Delsarte–Yudin bounds for 43 particles on the sphere S³ with the flat-topped repulsion exp(−(r/1.2)³)

N = 43 classical particles lie on the unit sphere in ℝ⁴, and r is the chord between two. The energy E sums exp(−(r/1.2)³) over all 903 pairs, and E₀ is its minimum. Particles may coincide.

Bounds are rounded outwards (lower ones down, upper ones up). Gaps and the slack on the trial come from the printed bounds, and shares of the slack are rounded so that they add up.

Write exp(−(r/1.2)³) as f(t), with t = x·y = 1 − r²/2. The zonal polynomials of S³ are P₁ = t, P₂ = (4t² − 1)/3, P₃ = 2t³ − t, P₄ = (16t⁴ − 12t² + 1)/5, P₅ = (16t⁵ − 16t³ + 3t)/3, … By the addition theorem, each structure factor S_k = 1 + (2/43) Σ_pairs P_k(t) is a sum of squares. For h = Σ c_k P_k,
E = 924.5 c₀ − 21.5 h(1) + Σ_pairs (f − h) + 21.5 Σ_(k≥1) c_k S_k,
so E₀ ≥ 924.5 c₀ − 21.5 h(1) if h ≤ f and c₁, c₂, … ≥ 0. Numerically f = 0.296 + 0.517 P₁ + 0.274 P₂ + 0.0116 P₃ − 0.0535 P₄ − 0.0297 P₅ − 0.00869 P₆ + … The negative P₄ term rules out h = f.

Linear programs find h, and interval arithmetic proves h ≤ f. The dual optimum (uncertified) gives a particle w partners at each contact point t, and its first negative S_k shows the least degree worth trying next.
degree | t (w) with w ≥ 0.01 | f(t) | lower bound | next S_k ≤ −0.002 (k ≤ 20) | seconds
1 | −0.024 (42) | 0.183 | 165.6 | S₂ = −13 | 0.08
2 | −1 (6.2), 0.051 (32.3), 1 (3.5) | 0.01, 0.22, 1 | 229.803 | S₃ = −3.3 | 0.03
3 | −1 (5.4), 0 (32.3), 1 (4.4) | 0.01, 0.195, 1 | 230.119 | – | 0.06

The best of 300 descents puts the particles on 8 sites, to within r = 0.02: 3 sites holding 6 and 5 sites holding 5. Pairs of sites lie at t = −0.998 (×3), −0.997 (×1), −0.045 (×3), −0.021 (×6), −0.001 (×6), 0.023 (×6), 0.049 (×3). Its S_k start 0.0049, 0.024, 0.21, 17, 0.14, 6.1. Its verified energy gives 230.119 ≤ E₀ ≤ 230.452. Random positions average 266.87, so the correlation energy (the amount that the upper bound saves) is 36.42. Relative to the correlation energy, the gap is 178% at degree 1, 1.8% at 2 and 0.91% at 3.

A short certificate is exactly
h = 0.272167 + 0.48645 P₁ + 0.23271 P₂ + 0.00867 P₃,
with h ≤ f proved on 26 subintervals. It has h(1) = 0.999997 against f(1) = 1, so E₀ ≥ 230.118. Its slack on the trial is 0.334. From unrounded values, the S_k supply 63.4% of that, including S₁ (15.3%), S₂ (36.4%) and S₃ (11.7%). The table shares out the rest, assigning the trial's pairs to the nearest local minimum of f − h.
t | P₁, P₂, P₃ | f | h | pairs | share of slack
−1 | −1, 1, −1 | 0.009758 | 0.009757 | 115 | 10.2%
0 | 0, −0.333, 0 | 0.194598 | 0.194597 | 693 | 26.3%
1 | 1, 1, 1 | 1.000000 | 0.999997 | 95 | 0.1%

The same h gives E₀ ≥ 0.1360835N² − 0.4999985N for every N.
N | lower | trial's sites × occupancy | upper
41 | 208.256 | 1×6 + 7×5 | 208.452
42 | 219.051 | 2×6 + 6×5 | 219.357
43 | 230.118 | 3×6 + 5×5 | 230.452
44 | 241.457 | 4×6 + 4×5 | 241.737
45 | 253.069 | 5×6 + 3×5 | 253.387

Must particles come close? If all pairs have r ≥ r₀, h ≤ f is only needed there, and degree 20 gives E ≥ 230.142 for r₀ = 0.02, E ≥ 230.262 for r₀ = 0.05 and E ≥ 230.668 for r₀ = 0.1. The last exceeds the upper bound, so every ground state has a pair with r < 0.1.